Closing an energy window from both sides: 4 electrons in 7 orbitals of the molecule C=[Si](C)CC with its H6–C1–Si–C3 dihedral at 95°

The molecule C₄H₁₀Si (SMILES C=[Si](C)CC, with its heavy atoms numbered from the left), turned about its C1–Si bond so that the dihedral H6–C1–Si–C3 is 95° (from 180°). Bond lengths in Å: C1–Si 1.75. We keep 4 electrons in 7 localized RHF/6-31G orbitals, and freeze the other 44. Filled in the mean field: 1 = σ(C1–Si), 2 = π(C1–Si). Empty: 3 = p(Si), 4 = σ*(C1–Si), 5 = outer p(C1), 6 = outer σ(C1–Si), 7 = outer σ′(C1–Si). Outer orbitals lie beyond the valence shells.

H = Σ h_pq E_pq + ½ Σ (pq|rs)(E_pq E_rs − δ_qr E_ps), where E_pq = a_p†a_q + b_p†b_q, and a and b annihilate up and down electrons. Our bounds are for this finite model, defined by these rounded integrals, with h_pq = h_qp, (pq|rs) = (qp|rs) = (rs|pq) and all others zero. Repulsion integrals under 15 were replaced by their mean field. All energies are in millihartree.
h11 = −2053, h22 = −1500, h33 = −1102, h44 = −1191, h55 = −688, h66 = −589, h77 = −489, h14 = −238, h16 = 144, h23 = 27, h25 = 248, h35 = 31, h37 = 1, h45 = 4, h46 = 57, h47 = 108, h56 = −4, h57 = 16, h67 = 142
(11|11) = 590, (11|22) = 429, (11|33) = 344, (11|44) = 516, (11|55) = 403, (11|66) = 399, (11|77) = 306, (22|22) = 444, (22|33) = 264, (22|44) = 407, (22|55) = 428, (22|66) = 361, (22|77) = 287, (33|33) = 368, (33|44) = 332, (33|55) = 250, (33|66) = 272, (33|77) = 233, (44|44) = 494, (44|55) = 402, (44|66) = 368, (44|77) = 300, (55|55) = 446, (55|66) = 346, (55|77) = 287, (66|66) = 342, (66|77) = 267, (77|77) = 242
(12|12) = 50, (13|13) = 26, (14|14) = 114, (16|16) = 39, (17|17) = 19, (24|24) = 21, (25|25) = 81, (26|26) = 34, (34|34) = 28, (45|45) = 22, (46|46) = 37, (47|47) = 47, (56|56) = 35, (57|57) = 16, (67|67) = 15
(11|14) = 69, (11|16) = −78, (11|25) = −91, (11|46) = −44, (11|47) = −116, (11|67) = 22, (22|14) = 85, (22|16) = −22, (22|23) = −27, (22|25) = −83, (22|46) = −42, (22|47) = −74, (22|67) = 19, (33|14) = −36, (33|16) = −33, (33|25) = −29, (33|46) = 15, (33|47) = −33, (44|14) = 78, (44|16) = −74, (44|25) = −101, (44|35) = 15, (44|46) = −46, (44|47) = −108, (44|67) = 28, (55|14) = 99, (55|16) = −30, (55|17) = −25, (55|23) = −28, (55|25) = −97, (55|35) = 17, (55|46) = −51, (55|47) = −78, (55|67) = 24, (66|14) = 43, (66|16) = −20, (66|25) = −37, (66|46) = −26, (66|47) = −58, (77|14) = 35, (77|16) = −19, (77|25) = −33, (77|46) = −18, (77|47) = −37
(12|15) = −16, (12|26) = 22, (12|45) = −23, (12|56) = 33, (13|34) = −24, (14|16) = −18, (14|17) = −37, (14|23) = −19, (14|25) = −54, (14|46) = −57, (14|47) = −41, (14|67) = 30, (16|25) = 31, (16|47) = 32, (17|25) = 17, (17|46) = 21, (24|45) = −17, (25|46) = 26, (25|47) = 43, (25|67) = −19, (26|56) = 26, (45|56) = −18, (46|47) = 25

We want a narrow window on the energy E of the lowest singlet. Is the lower bound or the trial state more at fault? The variational 2-RDM (two-electron reduced density matrix) lower bound, or bootstrap, is a semidefinite program. Its unknowns are the one- and two-body moments (expectation values), and it minimizes ⟨H⟩ under conditions that the true state meets. The moments that it finds, the minimizer, need not be those of any state. They can be taken real, and averaged over spin rotations. We start with the sum rules ⟨N⟩ = 4, ⟨E_pq N⟩ = 4⟨E_pq⟩ and ⟨S²⟩ = 0, and with ⟨O†O⟩ ≥ 0 for every O that removes two electrons (the P condition), adds two (Q) or moves one (G). At each step we try further conditions, going on to larger ones, up to a limit, if none gains much. We shortlist them by their results, and from that list keep the cheapest that gains at least half as much as the best. We then try some larger trial states, and take the smallest that would gain more than that condition did. As if full CI were out of reach, we allow at most 166 coefficients.

For orbital 1, say, α1 = a1†a1, β1 = b1†b1, α1′ = 1 − α1, n1 = E11, m1 = 2 − n1, S1 is its spin, and z1, s1 and d1 project on zero, single and double occupation. A configuration lists the number of electrons in each orbital. The upper bound comes from a cheap configuration-interaction (CI) trial state, here CI in the configurations 2200000, 0202000, 1101100, 2000200, 1100110, 1111000, 0201001, 2000020 and 0200020, at −4477.921. Its main configurations, with their weights rounded down, are 2200000 98.8%, 0202000 0.40%, 1101100 0.27%, 2000200 0.20%, 1111000 0.11%, 1100110 0.07%. We start from the minimizer's likeliest configuration, and add others, now and later, in order of their gains in perturbation theory. Numbers are computed in floating point unless they are called proved. Proved bounds are rounded outwards. Unproved energies and gains can be off by 1 in their last digit, as we round them so that they add up. Working uses the printed numbers, an expectation value given without working uses the unrounded moments, and a 0 may be a small number rounded.

Step 1. P, Q and G give −4481.399, which leaves a gap of 3.478. We show a few of the moments, rounded, in units of 10⁻⁵. We mostly pick ones that differ a lot from the trial state's, or that a test below depends on.
moment | meaning | trial state | minimizer
d3 | p(Si) doubly occupied | 0 | 123
n3 | electrons in p(Si) | 114 | 1691
m1n4 | holes in σ(C1–Si) times electrons in σ*(C1–Si) | 2084 | 2638
n3n4 | electrons in p(Si) times electrons in σ*(C1–Si) | 114 | 877
S2·S3 | spin correlation of π(C1–Si) and p(Si) | −86 | −1106
E41 | an electron from σ(C1–Si) to σ*(C1–Si) | 0 | 1041
E31² | a pair from σ(C1–Si) to p(Si) | 0 | −6596
Against the trial state, the minimizer changes the terms of H that move no electrons by +5.42. Among the others, it saves most on moving an electron from σ(C1–Si) to σ*(C1–Si) (−1.92), then a pair from σ(C1–Si) to p(Si) (−1.72), then two electrons from σ(C1–Si) and π(C1–Si) to p(Si) and σ*(C1–Si) (−1.59).
With K = n3 + n4 + n5 + n6 + n7 electrons excited, ⟨K(K − 1)⟩/⟨K⟩ would be 1 for double excitations alone. It is 1.00 in the trial state and 1.17 in the minimizer, whose excitations come in larger bunches.

Erdahl's T1 condition is ⟨O†O + OO†⟩ ≥ 0 for any sum O of products of three annihilators. The three-body terms cancel. T2 is like T1, but for products of a creator followed by two annihilators. The negative eigenvalues of the whole T1 matrix, over spin orbitals, add up to −1495 in those units, with most weight on products of the orbitals 114 (23%), 144 (18%), 223 (17%) and 224 (6%). Those of T2 add up to −14218, led by 2†14 (7%), 3†14 (6%), 4†23 (5%) and 5†14 (4%).

To find the numbered tests, we scan thousands of simple inequalities at the minimizer, and pick a few that it breaks, favouring short ones with a large estimated gain.

(1) An odd number of electrons in π(C1–Si) leaves a net spin. With Y = m2 − 1 and T = S2 + 2 S3, Y + 2Tz is odd, so its square is at least 1, and averaging over rotations gives 3Y² + 4T² ≥ 3.
⟨Y²⟩ = ⟨1 − m2 + 2 z2⟩ = 100000 − 2689 + 2(411) = 98133
⟨T²⟩ = ⟨¾ s2 + 3 s3 + 4 S2·S3⟩ = ¾(1868) + 3(1444) + 4(−1106) = 1309
⟨3Y² + 4T² − 3⟩ = 3(98133) + 4(1309) − 300000 = −365, which is impossible. The trial state gives 1.9.

(2) This tests the amplitude for moving two electrons from π(C1–Si) and p(Si) to σ(C1–Si) and σ*(C1–Si) with the T2 operators u = a3†a1a4, v = b1†a1b2 and w = b4†a1b3, writing (u,v) for ⟨u†v + vu†⟩.
(u,u) = ⟨α1α3′α4 + α1′α3α4′⟩ = ⟨½ n4 + ¼ m1n3 − ¼ m1n4 − ¼ n3n4 − ⅓ S1·S3 + ⅓ S1·S4 − ⅓ S3·S4⟩ = ½(1556) + ¼(957) − ¼(2638) − ¼(877) − ⅓(26) + ⅓(−352) − ⅓(5) ≈ 10.8
(v,v) = ⟨α1β1′β2 + α1′β1β2′⟩ = ⟨½ m1 − z1 − ⅔ S1·S2⟩ = ½(1725) − 622 − ⅔(1) ≈ 240
(w,w) = ⟨α1β3β4′ + α1′β3′β4⟩ = ⟨½ n3 − ¼ m1n3 + ¼ m1n4 − ¼ n3n4 − ⅓ S1·S3 + ⅓ S1·S4 − ⅓ S3·S4⟩ = ½(1691) − ¼(957) + ¼(2638) − ¼(877) − ⅓(26) + ⅓(−352) − ⅓(5) ≈ 919
(u,v) = ⟨a4†b1†b2a3⟩ = ⟨⅓ E12E43 + ⅙ E42E13⟩ = ⅓(322) + ⅙(318) ≈ 160
(u,w) = ⟨a4†b4†b3a3⟩ = ⟨½ E43²⟩ = ½(377) = 188.5
(v,w) = ⟨b2†b4†b3b1⟩ = ⟨⅙ E21E43 − ⅙ E41E23⟩ = ⅙(247) − ⅙(−506) = 125.5
For O = 5u − 2v − w, (O,O) = 25(10.8) + 4(240) + 919 − 20(160) − 10(188.5) + 4(125.5) = −2434, which is impossible. The trial state gives 1789. Mixing in 2434/4223 ≈ 58% of the trial state would repair it, so alone it can close at most that much of the gap.

T2′ extends T2 by letting each of its two squares add its own single annihilators, on any of the same orbitals, to O. Braces limit O to some orbitals. Three sets in braces give the orbitals for each of O's three factors. Doublet or quartet limits O to that spin. We can ask that a few orbitals have a positive reduced density matrix, with only the electron numbers and spins that the other orbitals can complete. Its higher moments are new unknowns, shared with any other condition on those orbitals.
A condition's cost is its number of Lagrange multipliers: one for an equation or inequality, and r(r + 1)/2 for each spin block with r rows, which makes 3724 for P, Q and G. Its least eigenvalue is that of its matrix at the current minimizer, in the moments' units, with a row for each distinct product of operators. Its gain is the rise in the bound when we add it and solve again. A density matrix has a row for each allowed state. Higher moments are chosen to make the least eigenvalue as large as possible, even where kept conditions share them.
To search for good orbitals for a type of condition, we estimate the gains of many choices, solve with up to three of the most promising, and list the best. Other candidates may just take the orbitals of a numbered test. In all we solve with 20 conditions, and list 9. From a long list like this one we also drop some at random, but never the best of all.
condition | cost | least eigenvalue | gain
(2) alone | 1 | – | 0.089
density matrix of {2,3} | 15 | −4.0 | 0.013
(1) for every choice of orbitals | 42 | – | 0.012
T2 on {1,3}†{1,4}{3,4} | 126 | −115 | 0.187
T2 on {1,3,4}†{1}{2,3,4} | 216 | −109 | 0.171
quartet T2 on {1,3,4,6} | 300 | −84 | 0.207
T1 on {4,7}{1,3,6}{1,3,4,6} | 423 | −97 | 0.214
T2′ on {1,3,4} | 606 | −119 | 0.191
T1 on {1,2,3,4,6} | 875 | −158 | 0.341
We keep T2 on {1,3}†{1,4}{3,4}, and the gap falls to 3.291.

We can also lower the upper bound. The trial state has 12 coefficients, one for each spin-adapted configuration, and we try some with more.
trial state | coefficients | fall in energy
the same CI with 0220000, 2002000, 2110000 and 1100101 added | 17 | 1.327
the same CI with 0220000, 2002000, 2110000, 1100101, 0002200, 0200002, 0201010 and 2010100 added | 21 | 1.553
multireference CISD (up to two electrons moved from 2200000 or 0202000) | 100 | 1.887
CI with at most two singly occupied orbitals | 126 | −6.776
We move to the same CI with 0220000, 2002000, 2110000 and 1100101 added, at −4479.248, and the gap falls to 1.964.

Step 2.
moment | meaning | trial state | minimizer
d6 | outer σ(C1–Si) doubly occupied | 57 | 106
m2 | holes in π(C1–Si) | 1617 | 2597
S2·S3 | spin correlation of π(C1–Si) and p(Si) | −546 | −1039
E41 | an electron from σ(C1–Si) to σ*(C1–Si) | 461 | 1097
E61E25 | electrons from σ(C1–Si) to outer σ(C1–Si) and from outer p(C1) to π(C1–Si) | 307 | 402
⟨K(K − 1)⟩/⟨K⟩ is 1.10, against 0.83 in the trial state.

The negative eigenvalues of T1 add up to −1088, led by 114 (21%), 223 (16%), 144 (13%) and 116 (8%). Those of T2 add up to −10925, led by 2†14 (6%), 4†23 (4%), 5†14 (3%) and 3†14 (3%).

(3) This tests the amplitude for moving two electrons from σ(C1–Si) and outer p(C1) to π(C1–Si) and outer σ(C1–Si) with the T2 operators u = b6†a2a6, v = b5†a2a5 and w = b6†a1a5.
(u,u) = ⟨α2α6β6′ + α2′α6′β6⟩ = ⟨½ n6 − d6 + ⅔ S2·S6⟩ = ½(238) − 106 + ⅔(−1) ≈ 12.3
(v,v) = ⟨α2α5β5′ + α2′α5′β5⟩ = ⟨½ n5 − d5 + ⅔ S2·S5⟩ = ½(825) − 244 + ⅔(−254) ≈ −0.8, which is already impossible
(w,w) = ⟨α1α5β6′ + α1′α5′β6⟩ = ⟨½ n5 − ¼ m1n5 + ¼ m1n6 − ¼ n5n6 + ⅓ S1·S5 + ⅓ S1·S6 + ⅓ S5·S6⟩ = ½(825) − ¼(402) + ¼(365) − ¼(71) + ⅓(2) + ⅓(−22) + ⅓(0) ≈ 379
(u,v) = ⟨−a5†b6†b5a6⟩ = ⟨⅔ S5·S6⟩ = ⅔(0) = 0
(u,w) = ⟨a2†a6†a5a1⟩ = ⟨⅙ E21E65 − ⅙ E61E25⟩ = ⅙(−207) − ⅙(402) = −101.5
(v,w) = ⟨−a2†b6†b5a1⟩ = ⟨−⅓ E21E65 − ⅙ E61E25⟩ = −⅓(−207) − ⅙(402) = 2
For O = 4u + v + w, (O,O) = 16(12.3) + (−0.8) + 379 + 8(0) + 8(−101.5) + 2(2) = −233, which is impossible. The trial state gives 227. So alone it can close at most 233/460 ≈ 51% of the gap.

We solve with 10 conditions, and list 6.
condition | cost | least eigenvalue | gain
(3) alone | 1 | – | 0.045
T2′ on {1,4,6} | 606 | −23 | 0.050
T1 on {1,2,3,4,6} | 875 | −89 | 0.157
quartet T2 on {1,2,4,5,6} | 1275 | −75 | 0.390
T2 on {1,2,5,6} | 2380 | −24 | 0.136
doublet T2 on {1,2,3,4,5}†{1,2,4}{1,2,3,4} | 2850 | −137 | 0.178
We keep quartet T2 on {1,2,4,5,6}, and the gap falls to 1.574.

trial state | coefficients | fall in energy
CI with no singly occupied orbital (DOCI) | 21 | −9.071
the same CI with 0002200, 0200002, 0201010, 1110001, 1200001, 1200010, 2001001 and 0101101 added | 27 | 0.385
multireference CISD (up to two electrons moved from 2200000, 2110000 or 0202000) | 131 | 0.614
CISDT (up to three electrons moved from 2200000) | 146 | 0.556
We move to multireference CISD (up to two electrons moved from 2200000, 2110000 or 0202000), at −4479.862, and the gap falls to 0.960.

Step 3.
moment | meaning | trial state | minimizer
m2 | holes in π(C1–Si) | 1949 | 2527
z2 | π(C1–Si) empty | 300 | 401
S2·S3 | spin correlation of π(C1–Si) and p(Si) | −749 | −1024
E41 | an electron from σ(C1–Si) to σ*(C1–Si) | 1001 | 1087
E41E32 | electrons from σ(C1–Si) to σ*(C1–Si) and from π(C1–Si) to p(Si) | 9715 | 10885
Against the trial state, the minimizer changes the terms of H that move no electrons by +2.03. Among the others, it saves most on moving an electron from σ(C1–Si) to σ*(C1–Si) (−0.52), then two electrons from σ(C1–Si) and π(C1–Si) to p(Si) and σ*(C1–Si) (−0.44), then two electrons from σ(C1–Si) to σ*(C1–Si) and outer σ′(C1–Si) (−0.36).
⟨K(K − 1)⟩/⟨K⟩ is 1.05, against 0.80 in the trial state.

The negative eigenvalues of T1 add up to −575, led by 114 (22%), 223 (17%), 144 (13%) and 113 (12%). Those of T2 add up to −7731, led by 4†23 (4%), 2†14 (4%), 4†13 (4%) and 3†14 (4%).

(4) This tests the amplitude for moving an electron from π(C1–Si) to p(Si) with the T2 operators u = b2†a2a3, v = b3†a2a3 and w = b5†a3a5.
(u,u) = ⟨α2β2′α3 + α2′β2α3′⟩ = ⟨½ m2 − z2 + ⅔ S2·S3⟩ = ½(2527) − 401 + ⅔(−1024) ≈ 180
(v,v) = ⟨α2α3β3′ + α2′α3′β3⟩ = ⟨½ n3 − d3 + ⅔ S2·S3⟩ = ½(1532) − 75 + ⅔(−1024) ≈ 8.3
(w,w) = ⟨α3α5β5′ + α3′α5′β5⟩ = ⟨½ n5 − d5 + ⅔ S3·S5⟩ = ½(803) − 222 + ⅔(−3) = 177.5
(u,v) = ⟨b3†b2α2′ − b3†b2α3⟩ = ⟨−½ E32n3 + ½ E32m2⟩ = −½(17) + ½(−14) = −15.5
(u,w) = ⟨a2†b5†b2a5⟩ = ⟨−⅔ S2·S5⟩ = −⅔(−267) = 178
(v,w) = ⟨a5†b3†b5a2⟩ = ⟨⅙ E32n5 + ⅓ E52E35⟩ = ⅙(8) + ⅓(4) ≈ 2.7
For O = u + v − w, (O,O) = 180 + 8.3 + 177.5 + 2(−15.5) − 2(178) − 2(2.7) = −26.6, which is impossible. The trial state gives 2.8.

We solve with 10 conditions, and list 7.
condition | cost | least eigenvalue | gain
(4) alone | 1 | – | 0.008
doublet T2 on {1,2,3,4,5}†{1,2,4}{1,2,3,4} | 2850 | −116 | 0.104
T2′ on {1,4,6,7} | 2928 | −22 | 0.108
doublet T2 on {1,2,3,4,5}†{1,2,3,4}{1,2,3,4} | 3240 | −118 | 0.118
T1 on {1,3,4}{1,2,4,6}{2,3,4,5,6,7} | 3487 | −60 | 0.156
all of T1 | 6958 | −83 | 0.369
T2′ on {1,2,3,4,5}†{2,3,4,5}{1,2,3,4,5} | 9790 | −127 | 0.246
We keep all of T1, and the gap falls to 0.591.

trial state | coefficients | fall in energy
the same CI with 1000201, 0001210 and 1001020 added | 134 | 0.026
the same CI with 1000201, 0001210, 1001020, 0100111, 0001201, 1001200, 0000220 and 0100120 added | 140 | 0.050
The condition gained more, so the trial state stays.

Step 4.
moment | meaning | trial state | minimizer
m2 | holes in π(C1–Si) | 1949 | 2358
z2 | π(C1–Si) empty | 300 | 375
S2·S3 | spin correlation of π(C1–Si) and p(Si) | −749 | −944
E41 | an electron from σ(C1–Si) to σ*(C1–Si) | 1001 | 1114
E41E32 | electrons from σ(C1–Si) to σ*(C1–Si) and from π(C1–Si) to p(Si) | 9715 | 10556

The whole T1 matrix has hardly any negative part. The negative eigenvalues of T2 add up to −2816, led by 4†16 (3%), 4†13 (3%), 4†23 (3%) and 4†14 (2%).

(5) An odd number of electrons in p(Si) leaves a net spin. With Y = n3 − 1 and T = 2 S2 + S3 + 2 S5, Y + 2Tz is odd, so 3Y² + 4T² ≥ 3.
⟨Y²⟩ = ⟨1 − n3 + 2 d3⟩ = 100000 − 1403 + 2(55) = 98707
⟨T²⟩ = ⟨3 s2 + ¾ s3 + 3 s5 + 4 S2·S3 + 8 S2·S5 + 4 S3·S5⟩ = 3(1609) + ¾(1293) + 3(363) + 4(−944) + 8(−269) + 4(−5) ≈ 938
⟨3Y² + 4T² − 3⟩ = 3(98707) + 4(938) − 300000 = −127, which is impossible. The trial state gives 27.9. So alone it can close at most 127/154.9 ≈ 82% of the gap.

We solve with 12 conditions, and list 8.
condition | cost | least eigenvalue | gain
(5) alone | 1 | – | 0.004
(5) for every choice of orbitals | 105 | – | 0.004
quartet T2 on {1,3,4,6,7} | 1275 | −12 | 0.098
T2′ on {1,4,6,7} | 2928 | −19 | 0.079
doublet T2 on {1,2,3,4,5,6}†{1,2,6}{1,3,5,6} | 7260 | −13 | 0.082
T2′ on {1,2,3,4,5}†{2,3,4,5}{1,2,3,4,5} | 9790 | −18 | 0.067
T2 on {1,2,4,5,6,7}†{1,2,6}{1,2,3,4,5,7} | 22623 | −25 | 0.154
T2′ on {1,2,4,5,6,7} | 30201 | −32 | 0.347
We keep T2′ on {1,2,4,5,6,7}, and the gap falls to 0.244.

trial state | coefficients | fall in energy
the same CI with 1000201, 0001210 and 1001020 added | 134 | 0.026
the same CI with 1000201, 0001210, 1001020, 0100111, 0001201, 1001200, 0000220 and 0100120 added | 140 | 0.050
The condition gained more, so the trial state stays.

We stop here, as the gap is under 0.3.

These four additions cost 38560. Leaving out each addition in turn would lose 0.000, 0.000, 0.117 and 0.347. So quartet T2 on {1,2,4,5,6}, for one, could now be dropped. For comparison, with the last trial state, P, Q and G would leave 0.750 with all of T1 at a cost of 6958, or 0.074 with all of T2′ at a cost of 74781.

For the conditions that we kept, the Lagrange multipliers write H as a constant plus terms with nonnegative expectation values (a sum-of-squares certificate, too long to print). Rounding them and the trial state, checking in exact arithmetic and rounding the result outwards proves −4480.107 ≤ E ≤ −4479.861.
Evaluating the certificate in the trial state shows where the remaining gap is, rounded so as to add up: 0.013 in P, 0.114 in G, 0.037 in all of T1 and 0.080 in T2′ on {1,2,4,5,6,7}. The other conditions have under 0.001 each. Full CI, which is affordable here, gives −4479.917, so 0.055 of the gap is the trial state's own error.